A particle in a polyiamond of 14 triangles

·· ·· ·· ·· ·· ▲A ··
▲B ·· ▲C ▼D ▲E ▼F ▲G
▼H ▲I ▼J ▲K ▼L ·· ··
·· ▼M ·· ▼N ·· ·· ··

These equilateral triangles of side 1 are joined along their common edges. Bound the lowest eigenvalue λ₁ of the continuum −∇² with hard walls. Where is the particle?

Bounds are rounded outwards (lower ones down, upper ones up), and the tabulated levels μ are rounded down. Gaps come from the printed bounds.

The area is 7√3/2, so Faber–Krahn gives λ₁ ≥ 2.997. Along the three lattice directions, chord lengths ℓ are at most (3, 3, 2) in C, D, E, F, I, J, K and L; (3, 2, 1) in A, G, H, M and N; (2, 1, 1) in B. Each chord costs at least π²/ℓ², |∇ψ|² is 2/3 of the three squared derivatives' sum, and no triangle has a smaller Σ1/ℓ² than the first, so λ₁ ≥ (2π²/3)(1/9 + 1/9 + 1/4) ≥ 3.107.

Crouzeix–Raviart functions are linear on each triangle and match only at edge midpoints. Their lowest level μ obeys μu = 16u − 4s, where s sums u over the other edges of an edge's two triangles. By Collatz–Wielandt, the largest s/u for any positive u on the 14 inner edges bounds μ from below:

edge | u | s | s/u ≤
AF | 25 | 49 + 25 = 74 | 2.960
BH | 15 | 45 | 3.000
CD | 38 | 67 + 46 = 113 | 2.974
CJ | 67 | 38 + 79 + 85 = 202 | 3.015
DE | 46 | 38 + 49 + 52 = 139 | 3.022
EF | 49 | 25 + 46 + 52 + 25 = 148 | 3.021
EL | 52 | 46 + 49 + 62 = 157 | 3.020
FG | 25 | 25 + 49 = 74 | 2.960
HI | 45 | 15 + 79 + 41 = 135 | 3.000
IJ | 79 | 67 + 45 + 41 + 85 = 238 | 3.013
IM | 41 | 45 + 79 = 124 | 3.025
JK | 85 | 67 + 79 + 62 + 49 = 257 | 3.024
KL | 62 | 52 + 85 + 49 = 186 | 3.000
KN | 49 | 85 + 62 = 147 | 3.000

So μ ≥ 16 − 4×124/41 = 160/41, from IM. Liu's bound 1/λ₁ ≤ 1/μ + (0.1893h)² allows for what such functions miss on triangles of side h. With h = 1 it gives λ₁ ≥ 3.423. From above, take a continuous piecewise linear ψ with these values on the lattice with h = 1/2, where dots lie on the wall:

                         ·
                       ·   ·
     ·       ·   ·   ·   2   ·
   ·   ·   ·  11  12   7   2   ·
 ·   1   ·  13  19  13   ·   ·   ·
   ·   3   8  15  13   ·
     ·   3   ·   7   ·
       ·   ·   ·   ·
         ·       ·

With Σψ² = 1547 and Σψψ′ = 3140 over neighbouring pairs, λ₁ ≤ 32(4641 − 3140)/(4641 + 3140) ≤ 6.173. On finer meshes, the same two methods give:

h | edges | μ | lower | upper | gap/upper | time
1/2 | 70 | 4.7914 | 4.594 | 6.166 | 25% | 10 ms
1/4 | 308 | 5.109 | 5.051 | 5.579 | 9.5% | 20 ms
1/8 | 1288 | 5.2289 | 5.213 | 5.402 | 3.5% | 50 ms
1/16 | 5264 | 5.275 | 5.271 | 5.342 | 1.3% | 0.3 s (also bounding λ₂ to λ₅)

Given λ₂ ≥ 9.36 from the last mesh, Lehmann–Goerisch with 1593 quartic functions narrows this to 5.30590 ≤ λ₁ ≤ 5.30625.

From the largest down, the probabilities in the best trial state, and in brackets those of the Crouzeix–Raviart eigenvector at h = 1 (both uncertified), are J 22.1% (23.9%), K 19.1% (17.8%), E 15.4% (9.3%), L 12.5% (8.6%), C 11.5% (7.8%), D 10.3% (4.6%), I 4.5% (13.2%), F 2.3% (4.6%), N 1.0% (3.1%), H 0.6% (3.0%), M 0.3% (2.2%), G 0.2% (0.8%) and the other two together 0.2% (1.1%).